Testing whether energies add for a linear rotor in an axial field

A linear rotor has H = L² + V with V = 2 cos θ − 10 cos²θ − 4 cos³θ, in units of its rotational constant. E₀ is its lowest energy. The ground state has no node, so work among functions of θ alone. Here ∇²ψ = ψ″ + ψ′ cot θ, with weight sin θ. With c = cos θ ∈ [−1, 1], V = −4c³ − 10c² + 2c. Let e₁ and e₂ be the corresponding energies with V replaced by V₁ = −4c³ and by V₂ = 2c − 10c². Prove or refute the claim E₀ ≥ e₁ + e₂.

Bounds are rounded outwards (lower ones down, upper ones up). Percentages and bounds on e₁ + e₂ come from the rounded numbers as printed.

Adding the two Hamiltonians counts the kinetic energy twice, so the claim is not automatic. For real W(θ), integrating ‖ψ′ + Wψ‖² by parts gives H = A†A + U, with A = d/dθ + W and U = V + div W − W², where div W = W′ + W cot θ. As A†A ≥ 0, H ≥ inf U, and a number lies under U if the difference can be written with no negative term.

For V₁. Take ψ = 1 + c, so that ψ′ = −sin θ. Averaging over the normalized measure, ⟨cⁿ⁺²⟩/⟨cⁿ⟩ = (n + 1)/(n + 3) and odd moments vanish, so ⟨c²⟩ = 1/3 and ⟨c⁴⟩ = 1/5. Then
  norm = ⟨c² + 2c + 1⟩ = 1/3 + 1 = 4/3
  kinetic = ⟨−c² + 1⟩ = −1/3 + 1 = 2/3
  potential = ⟨−4c⁵ − 8c⁴ − 4c³⟩ = −8/5
and e₁ ≤ (2/3 − 8/5)/(4/3) = −7/10 = −0.7.

For V₂. Take ψ = 1 − 4c + 5c², so that ψ′ = (4 − 10c) sin θ. Averaging over the normalized measure, ⟨cⁿ⁺²⟩/⟨cⁿ⟩ = (n + 1)/(n + 3) and odd moments vanish, so ⟨c²⟩ = 1/3, ⟨c⁴⟩ = 1/5 and ⟨c⁶⟩ = 1/7. Then
  norm = ⟨25c⁴ − 40c³ + 26c² − 8c + 1⟩ = 5 + 26/3 + 1 = 44/3
  kinetic = ⟨−100c⁴ + 80c³ + 84c² − 80c + 16⟩ = −20 + 28 + 16 = 24
  potential = ⟨−250c⁶ + 450c⁵ − 340c⁴ + 132c³ − 26c² + 2c⟩ = −250/7 − 68 − 26/3 = −2360/21
and e₂ ≤ (24 − 2360/21)/(44/3) = −464/77 < −6.02.

For V. With W = ac sin θ, U = a²c⁴ − 4c³ + (−a² + 3a − 10)c² + 2c − a, and inf U is largest near a = 3.12. For W = 3c sin θ,
  div W = 9c² − 3 and W² = 9c² − 9c⁴
  U = 9c⁴ − 4c³ − 10c² + 2c − 3
  U + 19/3 = 9c⁴ − 4c³ − 10c² + 2c + 10/3 = (c + 2/3)²[9(c − 8/9)² + 1/126] + (3/14)(c − 8/9)² ≥ 0
so E₀ ≥ −19/3 > −6.34.

So e₁ + e₂ ≤ −6.72 < −6.34 ≤ E₀, and the claim is true here. Numerically (uncertified) e₁ ≈ −0.863, e₂ ≈ −6.416 and E₀ ≈ −5.638, so the sum is off by 26% of the zero-point energy (6.36).